An acceptor in a spherical valence band without spin–orbit coupling

The Luttinger parameters are γ₁ = 1 and γ₂ = γ₃ = −0.1. With spin-1 matrices J, in effective atomic units, H = 0.3p² + 0.3(p·J)² − 1/r. Enclose E, the second level with total angular momentum F = 2 and odd parity, in the 3D continuum.

Bounds are rounded outwards (lower ones down, upper ones up), and each ε up to which W ≥ 0 is proved is rounded down. Gaps and percentages come from the printed numbers.

The bands' inverse masses are 1.2 and 0.6. The kinetic energy is ½p·Gp for a 9×9 matrix G, whose symmetric choice has eigenvalues 0, 0.9 (×5) and 1.5 (×3). The momenta commute, so 0.3iε_abc J_c can be added to G_ab for free, which makes them 0.6 (×6) and 1.8 (×3).

The kinetic energy is at least 0.3p², and the sector's second Coulomb level has n = 3, so E ≥ −1/(2·0.6·3²) ≥ −0.09260.

To prove E ≥ ε, show that H − ε has at most one negative eigenvalue. For a share t of the kinetic energy, write H − ε = [t(p² + λ²)/2 − 1/r] + W. The bracket is diagonal in the Sturmians, which are Coulomb functions with the common exponent λ and ⟨1/r⟩ = 1. Its entries are tλn − 1, with n = radial nodes + ℓ + 1, so only the first few are negative. W is a sum of squares ‖Xψ‖². Projecting each Xψ on a few Sturmians can only lower it, and leaves a finite matrix (Bazley–Fox).

Take t = 0.59, λ = 0.5 and ε = −0.07376, so that W = ½p·(G − 0.59)p + 0.00001. Drop the last term, which is positive. Let c₁ to c₈ be ψ's coefficients on (nℓ) = 2p, 3p, 4p, 4f, 5p, 5f, 6p, 6f. The bracket is nonnegative on all others, and on these it gives
  −0.41c₁² − 0.115c₂² + 0.18c₃² + 0.18c₄² + 0.475c₅² + 0.475c₆² + 0.77c₇² + 0.77c₈².
Projected on n ≤ 5, the term in p·(G − t)p adds
  0.1817(c₁ + 0.4550c₂ − 0.1139c₃ − 1.116c₄ − 0.2014c₅ − 0.4933c₆ − 0.1066c₇ − 0.2093c₈)²
  + 0.2104(c₂ + 0.4446c₃ + 0.07708c₄ − 0.4427c₅ − 1.084c₆ − 0.2343c₇ − 0.4600c₈)²
  + 0.1951(c₃ + 0.1734c₄ + 0.01014c₅ + 0.002636c₆ − 0.5269c₇ − 1.035c₈)²
  + 0.01592(c₄ + 0.2393c₆ − 0.05386c₈)²
  + 0.004642(c₅ + 0.2600c₆ + (2√7/7)c₇ + (54√7/259)c₈)²
  + 0.01255(c₆ + (√2/3)c₈)²
  + 0.001250(c₇)²
  + 0.009426(c₈)².
The sum has the diagonal −0.228, 0.133, 0.419, 0.429, 0.528, 0.780, 0.842, 1.05. Eliminating c₈ down to c₁ gives the pivots 1.05, 0.824, 0.762, 0.509, 0.419, 0.337, 0.017, −0.373. With only one negative pivot, E ≥ −0.07376.

Now every square is projected on n ≤ N + 1. The upper bound is Rayleigh–Ritz's on n ≤ N, with its own λ, and both are checked in interval arithmetic.
N | functions | λ | t | lower | upper | gap/binding | seconds, given λ
3 | 2 | 0.5 | 0.58 | −0.0731 | −0.057 | 0.23 | 0.1
4 | 4 | 0.5 | 0.57 | −0.0718 | −0.0625 | 0.13 | 0.1
6 | 8 | 0.5 | 0.55 | −0.06998 | −0.06927 | 0.010 | 0.09
8 | 12 | 0.5 | 0.55 | −0.06968 | −0.069532 | 0.0021 | 0.1
11 | 18 | 0.8 | 0.21 | −0.069576 | −0.0695607 | 2.2e-4 | 0.1
15 | 26 | 1 | 0.13 | −0.0695661 | −0.06956421 | 2.7e-5 | 0.1
21 | 38 | 1.2 | 0.096 | −0.06956456 | −0.069564379 | 2.6e-6 | 0.1
29 | 54 | 1.2 | 0.096 | −0.069564415 | −0.069564391 | 3.5e-7 | 0.2
The binding energy obeys 0.069564391 ≤ −E ≤ 0.069564415, and relative gaps use its lower end. The earlier lower bounds fall short of the best upper one by 33% (heaviest mass) and 6.0% (the worked projection).

At N = 15 and λ = 1, a small t leaves more Sturmians with tλn < 1, and a large t makes W ≥ 0 fail sooner:
t | 1/(tλ) | W ≥ 0 is proved up to ε = | lower
0.01 | 100 | −0.00500 | none found
0.03 | 33.3 | −0.01500 | none found
0.07 | 14.3 | −0.03500 | −0.0695670
0.13 | 7.69 | −0.06500 | −0.0695661
0.26 | 3.85 | −0.13000 | −0.1301

The best Ritz function's moments (uncertified) are ⟨1/r⟩ ≈ 0.139, ⟨r⟩ ≈ 9.80 and ⟨p²⟩ ≈ 0.201. The weights of ℓ = 1 and 3 are 0.9021 and 0.0979.

Other levels, bounded the same way:
sector | level | lower | upper | level − E ≥ | ≤
F = 1, even | 1 | −0.549691 | −0.549681 | −0.480127 | −0.480116
F = 3, even | 1 | −0.069049 | −0.069047 | 0.000515 | 0.000518
F = 2, odd | 1 | −0.148274 | −0.148267 | −0.078710 | −0.078702

Varying a factor on γ₂ and γ₃:
factor | binding at least | at most
0.3 | 0.057028 | 0.057029
0.6 | 0.060493 | 0.060494
0.9 | 0.066693 | 0.066694
1 | 0.069564 | 0.069565